Temple and Schur bounds for Cu₅ as a 5-site fragment of the triangular lattice

All 5 sites are Cu²⁺ (s = 1/2). H = Σ J Sᵢ·Sⱼ over 6 bonds (model values, cm⁻¹):
J = 60 on 1–2, 2–3, 2–4, 3–5, 4–5
J = 40 on 3–4
Bound E(S), the lowest energy of total spin S, and find the ground state's spin.

Bounds are rounded outwards (lower ones down, upper ones up), and the terms of Schur's sum are rounded up. Errors and differences come from the printed numbers.

With S(…) summing spins, H is H₀ = 40 S₃·S₄ + 60 S(3,4)·S₅ + 60 S(1,3,4,5)·S₂ plus V = −60 S₂·S₅. If S(3,4), S(3,4,5) and S(1,3,4,5) have spins a, b and c, H₀ has Kambe's levels ε = −10 a(a+1) + 30 b(b+1) − 30 c(c+1) + 30 S(S+1) − 75. Also −60 S₂·S₅ ≥ −60×(1/2)×(1/2) = −15.

By Weyl, a sector's nth level is at least its nth ε − 15; ρ is this bound for n = 2. Its first Kambe state has ⟨H⟩ = η ≥ E, where each bond of V adds J × projection factors × the dot product of the groups it joins. V's squared elements w to other states follow from 6j symbols, and only nonzero ones are listed. Temple gives E ≥ η − Σw/(ρ − η) if η < ρ. The Schur complement gives E ≥ L if L < ρ and Σ w/(ε − 15 − L) ≤ η − L.

S = 1/2, 5 multiplets: (a, b, c) = (1, 1/2, 1) at ε = −110, (0, 1/2, 1) at −90, (1, 1/2, 0) at −50, (0, 1/2, 0) at −30, …
  η = −110 − 60×(−1/6)×(−1) = −120, and ρ = −105.
  To (1, 1/2, 0) at −50: w = 60²×1/48 = 75
  To (1, 3/2, 1) at −20: w = 60²×1/18 = 200
  Temple: E ≥ −120 − 275/15 ≥ −138.34, worse than Weyl's −125.
  Schur: L = −123.55 works, as 75/58.55 + 200/88.55 ≤ 1.281 + 2.259 = 3.54 ≤ 3.55.

S = 3/2, 4 multiplets: (a, b, c) = (1, 3/2, 2) at ε = −50, (1, 1/2, 1) at −20, (0, 1/2, 1) at 0, (1, 3/2, 1) at 70.
  η = −50 − 60×(1/4)×(−3/2) = −27.5, and ρ = −35.
  To (1, 1/2, 1) at −20: w = 60²×5/24 = 750
  To (1, 3/2, 1) at 70: w = 60²×5/192 = 93.75
  Temple fails, as η ≥ ρ.
  Schur: L = −59.25 works, as 750/24.25 + 93.75/114.25 ≤ 30.928 + 0.821 = 31.749 ≤ 31.75.

Diagonalization certifies −122.097 ≤ E(1/2) ≤ −122.096. Errors from that upper end, relative to η − E ≈ −120 + 122.096 = 2.096, with Schur and Ritz keeping the lowest Kambe states exactly:
  Weyl: ≥ −125 (139%)
  Temple: ≥ −138.34 (775%)
  1 to 2 states: ≥ −123.55 (69%), ≤ −120 (100%)
  3 to 4 states: ≥ −122.62 (25%), ≤ −121.05 (50%)
Second-order perturbation theory, −120 − 75/60 − 200/90 ≈ −123.47, is too low by 66% of η − E.

For other spins Weyl gives E(5/2) ≥ 85 from (1, 3/2, 2). So S = 1/2 is lowest, by between −59.25 + 122.096 = 62.846 and −27.5 + 122.097 = 94.597 cm⁻¹.